Using the spin of an open shell in a 2-RDM bound: 6 electrons in 6 orbitals of triplet biacetyl with its C4–C5 bond stretched to 1.75 Å

Triplet biacetyl (C₄H₆O₂, SMILES CC(=O)C(C)=O, with its heavy atoms numbered from the left), with its C4–C5 bond stretched from 1.51 to 1.75 Å. Its heavy atoms lie in the xy plane. Bond lengths in Å: C2–O3 1.23; C2–C4 1.45; C4–O6 1.24. We keep 6 electrons in 6 localized ROHF/6-31G orbitals of the triplet, and freeze the other 40. Filled in the mean field: 1 = σ(C4–C5), 2 = πz(C2–O3). Half filled: 3 = py(O6), 4 = pz(O3) − pz(C4) + pz(O6). Empty: 5 = σ*(C4–C5), 6 = πz*(O3–C2–C4).

H = Σ h_pq E_pq + ½ Σ (pq|rs)(E_pq E_rs − δ_qr E_ps), where E_pq = a_p†a_q + b_p†b_q, and a and b annihilate up and down electrons. Our bounds are for this finite model, defined by these rounded integrals, with h_pq = h_qp, (pq|rs) = (qp|rs) = (rs|pq) and all others zero. Repulsion integrals under 3 were replaced by their mean field. All energies are in millihartree.
h11 = −2384, h22 = −1982, h33 = −1972, h44 = −1967, h55 = −1659, h66 = −1655, h13 = −35, h15 = −226, h24 = 65, h26 = −11, h35 = 13, h46 = 96
(11|11) = 581, (11|22) = 223, (11|33) = 336, (11|44) = 384, (11|55) = 557, (11|66) = 295, (22|22) = 554, (22|33) = 186, (22|44) = 305, (22|55) = 217, (22|66) = 455, (33|33) = 701, (33|44) = 358, (33|55) = 312, (33|66) = 254, (44|44) = 419, (44|55) = 367, (44|66) = 362, (55|55) = 586, (55|66) = 286, (66|66) = 489
(13|13) = 48, (14|14) = 25, (15|15) = 143, (16|16) = 10, (24|24) = 59, (26|26) = 115, (34|34) = 7, (35|35) = 29, (36|36) = 3, (45|45) = 17, (46|46) = 92, (56|56) = 8
(11|13) = −57, (11|15) = 49, (11|24) = −41, (11|26) = −5, (11|35) = 16, (11|46) = −92, (22|13) = −10, (22|15) = 24, (22|24) = 81, (22|26) = 56, (22|35) = −3, (22|46) = 109, (33|13) = 105, (33|15) = 34, (33|24) = −37, (33|26) = −14, (33|35) = −76, (33|46) = −80, (44|13) = 7, (44|15) = 90, (44|24) = −29, (44|35) = −25, (44|46) = −62, (55|13) = −64, (55|15) = 10, (55|24) = −39, (55|26) = −4, (55|35) = 32, (55|46) = −86, (66|13) = −6, (66|15) = 60, (66|26) = −40, (66|35) = −13, (66|46) = 52
(12|14) = −4, (12|45) = −3, (13|15) = 17, (13|35) = −30, (13|46) = −5, (14|16) = −15, (14|25) = −3, (14|45) = 19, (14|56) = −13, (15|24) = −18, (15|26) = −4, (15|35) = −40, (15|46) = −38, (16|45) = −12, (16|56) = 8, (24|26) = 68, (24|35) = 5, (24|46) = 42, (25|45) = −3, (26|35) = 3, (26|46) = 8, (34|45) = −3, (35|46) = 10, (45|56) = −11

How cheaply can we narrow the window on the energy E of the lowest triplet, and how much comes from its spin alone? The variational 2-RDM (two-electron reduced density matrix) lower bound, or bootstrap, is a semidefinite program. Its unknowns are the one- and two-body moments (expectation values), and it minimizes ⟨H⟩ under conditions that the true state meets. The moments that it finds, the minimizer, need not be those of any state. They can be taken real, and averaged over spin rotations and the changes of orbitals' signs that leave H unchanged. For an open shell, averaging over rotations makes the program smaller but the bound weaker. We start with the sum rules ⟨N⟩ = 6, ⟨E_pq N⟩ = 6⟨E_pq⟩ and ⟨S²⟩ = 2, and with ⟨O†O⟩ ≥ 0 for every O that removes two electrons (the P condition), adds two (Q) or moves one (G). Our plan from the start is to take the state with Sz = S in place of the average over rotations. In the first step we compare that with some cheap conditions, and then we set a target for the gap. At each later step we try further conditions, going on to larger ones, up to a limit, if none gains much. We shortlist them by their results, and from that list keep the cheapest that meets the target, or else the cheapest that gains at least nine tenths as much as the best.

For orbital 1, say, α1 = a1†a1, β1 = b1†b1, α1′ = 1 − α1, n1 = E11, m1 = 2 − n1, q1 = n1 − 1, S1 is its spin, and z1 and s1 project on zero and single occupation. A configuration lists the number of electrons in each orbital. The upper bound comes from a trial state, here the lowest triplet eigenvector, at −8052.641. Its main configurations, with their weights rounded down, are 221100 93.2%, 211101 1.5%, 201102 1.5%, 021120 1.0%, 211200 0.88%, 201201 0.70%. Numbers are computed in floating point unless they are called proved. Proved bounds are rounded outwards. Unproved energies and gains can be off by 1 in their last digit, as we round them so that they add up. Working uses the printed numbers, an expectation value given without working uses the unrounded moments, and a 0 may be a small number rounded.

Step 1. P, Q and G give −8064.073, which leaves a gap of 11.432. We show a few of the moments, rounded, in units of 10⁻⁴. We mostly pick ones that differ a lot from the trial state's, or that a test below depends on.
moment | meaning | trial state | minimizer
q3 | excess electrons in py(O6) | −13 | 148
q4 | excess electrons in orbital 4 | 151 | 5
z2 | πz(C2–O3) empty | 227 | 319
S2·S3 | spin correlation of πz(C2–O3) and py(O6) | 59 | 193
S3·S6 | spin correlation of py(O6) and πz*(O3–C2–C4) | 32 | 126
E51 | an electron from σ(C4–C5) to σ*(C4–C5) | −196 | −114
E64 | an electron from orbital 4 to πz*(O3–C2–C4) | 189 | 411
Against the trial state, the minimizer changes the terms of H that move no electrons by +18.26. Among the others, it saves most on moving an electron from σ(C4–C5) to σ*(C4–C5) (−4.90), then an electron from orbital 4 to πz*(O3–C2–C4) (−4.40), then a pair from πz(C2–O3) to πz*(O3–C2–C4) (−3.91).

In this step we search separately for inequalities that involve the total spin, and reserve up to two numbered tests for them, even if other kinds of test promise more. To find the other numbered tests, we scan thousands of simple inequalities at the minimizer, and pick a few that it breaks, favouring short ones with a large estimated gain.

(1) While py(O6) holds one electron, the other orbitals have spin ½ or 3/2, to make 1 in all. Then S3·S = ½(S² + S3² − (S − S3)²) is 1 or −½. So S3·S ≤ s3.
⟨S3·S⟩ = ⟨¾ s3 + S1·S3 + S2·S3 + S3·S4 + S3·S5 + S3·S6⟩ = ¾(9831) + (−4) + 193 + 2397 + (−40) + 126 ≈ 10045
⟨s3 − S3·S⟩ = 9831 − 10045 = −214, which is impossible. The trial state gives 67. Mixing in 214/281 ≈ 76% of the trial state would repair it, so alone it can close at most that much of the gap.

(2) Let T = S3 + S5, the spin of py(O6) and σ*(C4–C5), and R = S − T. They must couple to spin 1, so T·S = ½(S² + T² − R²) is 0 if T² = 0, and otherwise has these ranges: T² = ¾, −½ to 1; T² = 2, −1 to 2. So 4 T² − 3 T·S ≥ 0.
⟨T²⟩ = ⟨¾ s3 + ¾ s5 + 2 S3·S5⟩ = ¾(9831) + ¾(33) + 2(−40) = 7318
⟨T·R⟩ = ⟨S1·S3 + S2·S3 + S3·S4 + S3·S6 + S1·S5 + S2·S5 + S4·S5 + S5·S6⟩ = −4 + 193 + 2397 + 126 + 2 + 14 + 47 + 2 = 2777
With T·S = T² + T·R, ⟨4 T² − 3 T·S⟩ = ⟨T² − 3 T·R⟩ = 7318 − 3(2777) = −1013, which is impossible. The trial state gives 243. So alone it can close at most 1013/1256 ≈ 81% of the gap.

(3) The spin of py(O6) can couple to πz(C2–O3) only while that holds one electron, and S2·S3 is −¾ in a singlet and ¼ in a triplet. So S2·S3 ≤ ¼ s2.
⟨¼ s2 − S2·S3⟩ = ¼(196) − 193 = −144, which is impossible. The trial state gives 4.4.

Erdahl's T1 condition is ⟨O†O + OO†⟩ ≥ 0 for any sum O of products of three annihilators. The three-body terms cancel. T2 is like T1, but for products of a creator followed by two annihilators. Braces limit O to some orbitals. Three sets in braces give the orbitals for each of O's three factors. Doublet or quartet limits O to that spin. We can ask that a few orbitals have a positive reduced density matrix, with only the electron numbers and spins that the other orbitals can complete. Its higher moments are new unknowns, shared with any other condition on those orbitals.
A condition's cost is its number of Lagrange multipliers: one for an equation or inequality, and r(r + 1)/2 for each spin block with r rows, which makes 2034 for P, Q and G. Its least eigenvalue is that of its matrix at the current minimizer, in the moments' units, with a row for each distinct product of operators. Its gain is the rise in the bound when we add it and solve again. A density matrix has a row for each allowed state. Higher moments are chosen to make the least eigenvalue as large as possible, even where kept conditions share them.
Instead of averaging over rotations, we can take the member |ψ⟩ of the multiplet with Sz = S. Its up and down moments are then separate unknowns, the sum rules say that N↑ − 4, N↓ − 2 and S₊ = Σ a_p†b_p annihilate it, and each block has one change in Sz instead of one spin.
To search for good orbitals for a type of condition, we estimate the gains of many choices, solve with up to three of the most promising, and list the best. Other candidates may just take the orbitals of a numbered test. In all we solve with 14 conditions, and list 11.
condition | cost | least eigenvalue | gain
(3) alone | 1 | – | 0.583
(2) alone | 1 | – | 1.259
(1) alone | 1 | – | 0.742
(1) for every choice of orbitals | 6 | – | 1.150
(2) for every choice of orbitals | 15 | – | 2.179
density matrix of {2,3} | 15 | −72 | 0.583
quartet T1 | 210 | −58 | 1.051
density matrix of {2,3,4,6} | 813 | −6.3 | 3.985
quartet T2 on {1,2,4,5,6} | 1275 | −153 | 2.358
T2 on {2,3,4,6}†{2,4}{2,3,4,6} | 1386 | −186 | 3.003
P, Q and G for Sz = S | 5772 | – | 9.809
Taking Sz = S gains most in this table, but we put a low cap on the others' cost. Adding all of T1 instead would gain 8.480 at a cost of 2695. As planned, we take Sz = S from now on, and the gap falls to 1.623. We set a target of 0.2.

Step 2.
moment | meaning | trial state | minimizer
m1m2 | holes in σ(C4–C5) times holes in πz(C2–O3) | 29 | 162
m2n6 | holes in πz(C2–O3) times electrons in πz*(O3–C2–C4) | 926 | 961
α2 − β2 | spin density of πz(C2–O3) | 240 | 271
α4 − β4 | spin density of orbital 4 | 9589 | 9561
E51E42 | electrons from σ(C4–C5) to σ*(C4–C5) and from πz(C2–O3) to orbital 4 | 256 | 386

The negative eigenvalues of the whole T1 matrix, over spin orbitals, add up to −668 in those units, with most weight on products of the orbitals 145 (8%), 126 (8%), 156 (7%) and 125 (5%). Those of T2 add up to −3112, led by 1†15 (3%), 4†15 (3%), 5†15 (3%) and 1†14 (2%).

(4) This tests the amplitude for moving two electrons from σ(C4–C5) and πz*(O3–C2–C4) to orbital 4 and σ*(C4–C5) with the T1 operators u = a4b4a5, v = a1b4a6 and w = a1a2b4, writing (u,v) for ⟨u†v + vu†⟩.
(u,u) = ⟨α4β4α5 + α4′β4′α5′⟩ = ⟨1 − α4 − β4 − α5 + α4β4 + α4α5 + β4α5⟩ = 10000 − 9865 − 303 − 207 + 176 + 159 + 45 = 5
(v,v) = ⟨α1β4α6 + α1′β4′α6′⟩ = ⟨α1′ − α1′β4 − α1′α6 + β4α6⟩ = 139 − 33 − 40 + 193 = 259
(w,w) = ⟨α1α2β4 + α1′α2′β4′⟩ = ⟨β4 + α1′α2′ − α1′β4 − α2′β4⟩ = 303 + 8 − 33 − 71 = 207
(u,v) = ⟨a4†a5†a6a1⟩ = 77
(u,w) = ⟨−a4†a5†a2a1⟩ = 11
(v,w) = ⟨a6†a2α1′ − a6†a2β4⟩ = 6 − 84 = −78
For O = 5u − 2v − w, (O,O) = 25(5) + 4(259) + 207 − 20(77) − 10(11) + 4(−78) = −594, which is impossible. The trial state gives 432. So alone it can close at most 594/1026 ≈ 58% of the gap.

(5) X = α4 + β4 + α6 + β6 − β2′ − 1 takes integer values, so X(X − 1) ≥ 0.
⟨½X(X − 1)⟩ = ⟨1 + 2 β2′ − α4 − β4 − α6 − β6 − β2′α4 − β2′β4 − β2′α6 − β2′β6 + α4β4 + α4α6 + β4α6 + α4β6 + β4β6 + α6β6⟩ = 10000 + 2(509) − 9865 − 303 − 363 − 219 − 386 − 289 − 348 − 216 + 176 + 227 + 193 + 204 + 0 + 162 = −9, which is impossible. The trial state gives 1.6. So alone it can close at most 9/10.6 ≈ 85% of the gap.

T2′ extends T2 by letting each of its two squares add its own single annihilators, on any of the same orbitals, to O. Spin-resolved P, Q and G count only the part of O|ψ⟩ whose spin equals its Sz = M ≥ 0. With O′ = [S₊, O] and O″ = [S₊, O′], its squared norm is ⟨O†O⟩ − ⟨O′†O′⟩/(2M + 2) + ⟨O″†O″⟩/(2(2M + 2)(2M + 3)). A triangle inequality says that the probabilities of an occupation pattern on three spin orbitals and of its opposite have a nonnegative sum.
We solve with 16 conditions, and list 12.
condition | cost | least eigenvalue | gain
(4) alone | 1 | – | 0.024
(5) alone | 1 | – | 0.021
(4) with any coefficients | 6 | −22 | 0.025
density matrix of {2,4,6} | 205 | – | 0.201
T2′ on {3,6} | 216 | −5.9 | 0.005
T2 on {2,4,6}†{1,5}{1,5} | 252 | −36 | 0.315
T1 on {1,5}{5,6}{1,4,5} | 326 | −18 | 0.183
density matrices of {1,3,5}, {1,4,5}, {1,4,6} and {2,4,6} | 820 | – | 0.689
all triangle inequalities | 880 | −13 | 0.018
spin-resolved P | 906 | −7.4 | 0.008
spin-resolved Q | 906 | −4.0 | 0.034
spin-resolved G | 3960 | −19 | 0.261
We keep the density matrices of {1,3,5}, {1,4,5}, {1,4,6} and {2,4,6}, and the gap falls to 0.934.

Step 3.
moment | meaning | trial state | minimizer
m1m2 | holes in σ(C4–C5) times holes in πz(C2–O3) | 29 | 155
m1n6 | holes in σ(C4–C5) times electrons in πz*(O3–C2–C4) | 39 | 146
α2 − β2 | spin density of πz(C2–O3) | 240 | 258
α3 − β3 | spin density of py(O6) | 9912 | 9894
E51E64 | electrons from σ(C4–C5) to σ*(C4–C5) and from orbital 4 to πz*(O3–C2–C4) | 441 | 514

The negative eigenvalues of T1 add up to −461, led by 156 (9%), 145 (8%), 126 (6%) and 256 (6%). Those of T2 add up to −2184, led by 5†15 (3%), 1†15 (3%), 2†15 (3%) and 4†15 (2%).

(6) X = α5 + α6 − β1′ takes integer values, so X(X − 1) ≥ 0.
⟨½X(X − 1)⟩ = ⟨β1′ − β1′α5 − β1′α6 + α5α6⟩ = 200 − 190 − 77 + 52 = −15, which is impossible. The trial state gives 5.2.

We solve with 13 conditions, and list 10.
condition | cost | least eigenvalue | gain
density matrix of {1,2,6} | 205 | – | 0.067
density matrix of {1,5,6} | 205 | – | 0.036
T2′ on {3,6} | 216 | −2.3 | 0.001
T2 on {2,4,6}†{1,5}{1,5} | 252 | −26 | 0.155
density matrices of {1,2,5}, {1,2,6}, {2,3,6} and {2,5,6} | 820 | – | 0.082
spin-resolved Q | 906 | −2.8 | 0.005
spin-resolved P | 906 | −4.3 | 0.014
T1 on {1,5}{1,5,6}{1,3,4,6} | 1048 | −21 | 0.266
T2 on {1,3,5}†{4,6}{2,4,6} | 1212 | −28 | 0.413
spin-resolved G | 3960 | −26 | 0.157
We keep T2 on {1,3,5}†{4,6}{2,4,6}, and the gap falls to 0.521.

Step 4.
moment | meaning | trial state | minimizer
m1m2 | holes in σ(C4–C5) times holes in πz(C2–O3) | 29 | 96
m1n6 | holes in σ(C4–C5) times electrons in πz*(O3–C2–C4) | 39 | 96
α2 − β2 | spin density of πz(C2–O3) | 240 | 253
α3 − β3 | spin density of py(O6) | 9912 | 9901
E51 | an electron from σ(C4–C5) to σ*(C4–C5) | −196 | −188
Against the trial state, the minimizer changes the terms of H that move no electrons by +1.06. Among the others, it saves most on moving an electron from σ(C4–C5) to σ*(C4–C5) (−0.33), then two electrons from σ(C4–C5) to orbital 4 and πz*(O3–C2–C4) (−0.23), then a pair from σ(C4–C5) to σ*(C4–C5) (−0.20).

The negative eigenvalues of T1 add up to −157, led by 156 (12%), 145 (7%), 246 (6%) and 155 (6%). Those of T2 add up to −688, led by 1†15 (4%), 4†15 (4%), 5†15 (4%) and 2†15 (3%).

(7) This tests the spins and occupations of σ(C4–C5), σ*(C4–C5) and πz*(O3–C2–C4) with the T1 operators u = b1a5a6, v = a1b5a6 and w = b2a4a6.
(u,u) = ⟨β1α5α6 + β1′α5′α6′⟩ = ⟨β1′ − β1′α5 − β1′α6 + α5α6⟩ = 197 − 185 − 45 + 28 = −5, which is already impossible
(v,v) = ⟨α1β5α6 + α1′β5′α6′⟩ = ⟨α1′ − α1′β5 − α1′α6 + β5α6⟩ = 134 − 118 − 19 + 29 = 26
(w,w) = ⟨β2α4α6 + β2′α4′α6′⟩ = ⟨β2′ − β2′α4 − β2′α6 + α4α6⟩ = 489 − 385 − 336 + 240 = 8
(u,v) = ⟨−a1†b5†b1a5⟩ = −6
(u,w) = ⟨a5†b1†b2a4⟩ = 6
(v,w) = ⟨−a1†b5†b2a4⟩ = −3
For O = 3u + v − w, (O,O) = 9(−5) + 26 + 8 + 6(−6) − 6(6) − 2(−3) = −77, which is impossible. The trial state gives 32.

We solve with 19 conditions, and list 12. From a long list like this one we also drop some at random, but never the best of all.
condition | cost | least eigenvalue | gain
(7) with any coefficients | 6 | −7.9 | 0.008
T1 on {6}{1,2}{4,5} | 176 | −9.0 | 0.008
density matrix of {1,2,6} | 205 | – | 0.054
T2 on {2,4,6}†{1,5}{1,5} | 252 | −7.0 | 0.007
spin-resolved P | 906 | −0.65 | 0.001
spin-resolved Q | 906 | −0.33 | 0.001
T1 on {1,5}{1,5,6}{1,3,4,6} | 1048 | −11 | 0.107
T1 on {1,6}{4,5}{1,3,4,5,6} | 1128 | −9.7 | 0.066
T1 on {1,5,6}{1,2,4,6}{2,4,5,6} | 2462 | −14 | 0.145
T1 on {1,3,4,5,6} | 2660 | −12 | 0.208
T2 on {1,2,4,5,6}†{1,5}{5,6} | 2790 | −7.7 | 0.023
spin-resolved G | 3960 | −3.8 | 0.057
The last addition has cut the gain of T2 on {2,4,6}†{1,5}{1,5} from 0.155 to 0.007. We keep T1 on {1,3,4,5,6}, and the gap falls to 0.313.

Step 5.
moment | meaning | trial state | minimizer
m1m2 | holes in σ(C4–C5) times holes in πz(C2–O3) | 29 | 50
m2n5 | holes in πz(C2–O3) times electrons in σ*(C4–C5) | 31 | 55
α2 − β2 | spin density of πz(C2–O3) | 240 | 247
α3 − β3 | spin density of py(O6) | 9912 | 9905
E51 | an electron from σ(C4–C5) to σ*(C4–C5) | −196 | −194

The negative eigenvalues of T1 add up to −75, led by 246 (10%), 126 (9%), 256 (8%) and 145 (7%). Those of T2 add up to −300, led by 5†26 (4%), 5†15 (4%), 4†26 (3%) and 1†15 (3%).

We solve with 14 conditions, and list 11.
condition | cost | least eigenvalue | gain
density matrices of {1,2,3}, {1,2,4}, {1,2,5} and {1,2,6} | 820 | – | 0.016
all triangle inequalities | 880 | 1.1 | 0.000
spin-resolved P | 906 | −0.06 | 0.000
spin-resolved Q | 906 | −0.07 | 0.000
T2′ on {1,2,3} | 1896 | 0.37 | 0.000
T1 on {1,5,6}{1,2,4,6}{2,4,5,6} | 2462 | −5.4 | 0.074
T2 on {2,4,5,6}†{2,4,6}{2,4,6} | 2508 | −0.45 | 0.000
T1 on {1,2,4,5,6} | 2660 | −5.8 | 0.077
spin-resolved G | 3960 | −0.91 | 0.014
T1 on {1,4,6}{1,2,4,6}{3,4,5,6} | 4178 | −5.2 | 0.110
T2 on {1,2,4,5}†{1,2,4}{2,4,5} | 7080 | −2.9 | 0.001
We keep T1 on {1,4,6}{1,2,4,6}{3,4,5,6}, and the gap falls to 0.203.

Step 6. The unit is now 10⁻⁵.
moment | meaning | trial state | minimizer
m1m2 | holes in σ(C4–C5) times holes in πz(C2–O3) | 289 | 367
m2n5 | holes in πz(C2–O3) times electrons in σ*(C4–C5) | 307 | 404
α2 − β2 | spin density of πz(C2–O3) | 2399 | 2456
α4 − β4 | spin density of orbital 4 | 95891 | 95843
E51 | an electron from σ(C4–C5) to σ*(C4–C5) | −1962 | −1948

The negative eigenvalues of T1 add up to −244, led by 126 (11%), 246 (9%), 135 (7%) and 125 (5%). Those of T2 add up to −1113, led by 5†26 (4%), 6†26 (3%), 5†15 (3%) and 1†15 (3%).

We solve with 8 conditions, and list 7.
condition | cost | least eigenvalue | gain
density matrix of {1,2,3} | 205 | – | 0.001
density matrices of {1,2,3}, {1,2,4}, {1,2,5} and {1,2,6} | 820 | – | 0.009
spin-resolved P | 906 | −0.75 | 0.000
spin-resolved Q | 906 | −3.0 | 0.001
T2 on {1,3,5}†{2,4,6}{2,4,6} | 1422 | −10 | 0.006
T1 on {1,2,4,5,6} | 2660 | −14 | 0.017
spin-resolved G | 3960 | −39 | 0.007
We keep the density matrices of {1,2,3}, {1,2,4}, {1,2,5} and {1,2,6}, and the gap falls to 0.194.

That meets the target. All three spin-resolved conditions, in place of our additions, would leave 1.334. Leaving out each addition in turn would lose 0.029, 0.003, 0.077, 0.103 and 0.009. So T2 on {1,3,5}†{4,6}{2,4,6}, the costliest that the target can spare, could now be dropped, which would save 1212 and leave a gap of 0.197. For comparison, P, Q and G for Sz = S would leave 0.135 with all of T1 at a cost of 8610, or 0.015 with all of T2′ at a cost of 109632.

For the conditions that we kept, the Lagrange multipliers write H as a constant plus terms with nonnegative expectation values (a sum-of-squares certificate, too long to print). Rounding them and the trial state, checking in exact arithmetic and rounding the result outwards proves −8052.836 ≤ E ≤ −8052.641.
Evaluating the certificate in the trial state shows where the remaining gap is, rounded so as to add up: 0.002 in P, 0.002 in Q, 0.083 in G, 0.015 in the density matrices of {1,3,5}, {1,4,5}, {1,4,6} and {2,4,6}, 0.010 in T2 on {1,3,5}†{4,6}{2,4,6}, 0.036 in T1 on {1,3,4,5,6}, 0.043 in T1 on {1,4,6}{1,2,4,6}{3,4,5,6} and 0.003 in the density matrices of {1,2,3}, {1,2,4}, {1,2,5} and {1,2,6}.